7 to 69 fermions held together by a logarithmic potential

N identical fermions move in the three-dimensional continuum at zero total momentum, with H = Σpᵢ²/2m + Σv(rᵢⱼ) over all pairs and v(r) = ln r. Units are ħ = m = 1. They have two spin states. Bound the bottom E of the spectrum when these hold 4 + 3, 9 + 9 or 35 + 34 particles.

Bounds are rounded outwards (lower ones down, upper ones up), with each boson energy in the summary rounded up. Gaps come from the printed numbers.

Pairs. At zero total momentum H is the sum over pairs of ap² + v with a = 2/N (Hall–Post), so an even pair is above that operator's lowest even level, and an odd pair above its lowest odd one. Even pairs outnumber odd ones by at most Σ(column − row) over the Young diagram whose columns are the spin populations.
Stars. H is also half the sum, over each choice of a central particle, of the others moving independently around it in ap² + v with a = 1/(N − 1) (Lévy-Leblond). They must fill its levels by Pauli's rule. Let Fₙ be the sum of the lowest n states; labels such as 1p count the levels within a partial wave. A spin state with n particles then contributes [(N − n)Fₙ + nFₙ₋₁]/2.
Upper bounds come from determinants of oscillator orbitals, the lowest being exp(−r²/2s), filled in the order x, y, z, xx, xy, xz, yy, …. With Q quanta, their internal kinetic energy is (Q + (3/2)(N − 1))/2s, and their potential energy is a sum of Talmi integrals Iₖ, the means of v in the densities r²ᵏ exp(−r²/2s). As v is concave in r², any tangent α + λr² lies above it, and that solvable problem bounds E from the same side (envelope theory).

N = 4 + 3. At a = 2/7 the even and odd levels are at least 0.417 and 1.014. The diagram gives −6, so on average at least 13.5 of the 21 pairs are odd, and E ≥ 7.5 × 0.417 + 13.5 × 1.014 ≥ 16.81. At a = 1/6 the lowest states are at or above 0.148 (1s) and 0.745 (1p ×3), so E ≥ 1.5 F₄ + 4 F₃ + 1.5 F₂ = 1.5 × 2.383 + 4 × 1.638 + 1.5 × 0.893 ≥ 11.46. The determinant has Q = 5 and ⟨H⟩ = 7/s + 6I₀ + (25/2)I₁ + (5/2)I₂. At s = 0.667, I₀, I₁, … ≈ 0.1623, 0.4957, 0.6957, so ⟨H⟩ ≈ 10.495 + 8.909 and E ≤ 19.41. The tangent at r = 1.76 has α ≈ 0.06531 and λ ≈ 0.1614, so E ≤ 21α + 14√(14λ) ≤ 22.42.

N = 9 + 9. At a = 1/9 the even and odd levels are at least −0.0543 and 0.5425. The diagram gives −63, so at least 108 of the 153 pairs are odd, and E ≥ 45 × (−0.0543) + 108 × 0.5425 ≥ 56.14. At a = 1/17 the lowest states are at or above −0.3723 (1s), 0.2245 (1p ×3), 0.4308 (2s) and 0.5967 (1d ×5), so E ≥ 9 F₉ + 9 F₈ = 9 × 3.1188 + 9 × 2.5221 ≥ 50.76. The determinant has Q = 26 and ⟨H⟩ = 25.75/s + (103/4)I₀ + (171/2)I₁ − (51/4)I₂ + 44I₃ + (21/2)I₄. At s = 0.337, I₀, I₁, … ≈ −0.1790, 0.1543, 0.3543, 0.4972, 0.6083, so ⟨H⟩ ≈ 76.41 + 32.33 and E ≤ 108.74. The tangent at r = 1.43 has α ≈ −0.1423 and λ ≈ 0.2445, so E ≤ 153α + 51.5√(36λ) ≤ 131.02.

N = 35 + 34. At a = 2/69 the even and odd levels are at least −0.7262 and −0.1294. The diagram gives −1122, so at least 1734 of the 2346 pairs are odd, and E ≥ 612 × (−0.7262) + 1734 × (−0.1294) ≥ −669. At a = 1/68 the lowest states are at or above −1.0655 (1s), −0.4687 (1p ×3), −0.2624 (2s), −0.0965 (1d ×5), 0.0411 (2p ×3), 0.1743 (1f ×7), 0.1798 (3s), 0.2776 (2d ×5), 0.3811 (3p ×3) and 0.3873 (1g ×9), so E ≥ 17 F₃₅ + 35 F₃₄ + 17 F₃₃ = 17 × 3.1618 + 35 × 2.7745 + 17 × 2.3872 ≥ 191. The determinant has Q = 206 and ⟨H⟩ = 154/s + ⟨V⟩. At s = 0.131, ⟨H⟩ ≈ 1175.57 − 153.56 and E ≤ 1023. The tangent at r = 1.09 has α ≈ −0.4138 and λ ≈ 0.4208, so E ≤ 2346α + 308√(138λ) ≤ 1377.

Summary. The first bound puts every pair in the even level. The gap is between the best lower bound and the upper one, relative to the trial state's kinetic energy.
N | no Pauli rule | parity | stars | upper bound | gap
4 + 3 | 8.75 | 16.81 | 11.46 | 19.41 | 25% (parity)
9 + 9 | −8.31 | 56.14 | 50.76 | 108.74 | 69% (parity)
35 + 34 | −1704 | −669 | 191 | 1023 | 71% (stars)
Subtracting the energy of a Gaussian state of as many bosons proves that antisymmetry costs at least 16.81 − 9.27 = 7.54 for N = 7, 56.14 + 4.75 = 60.89 for N = 18 and 191 + 1649 = 1840 for N = 69.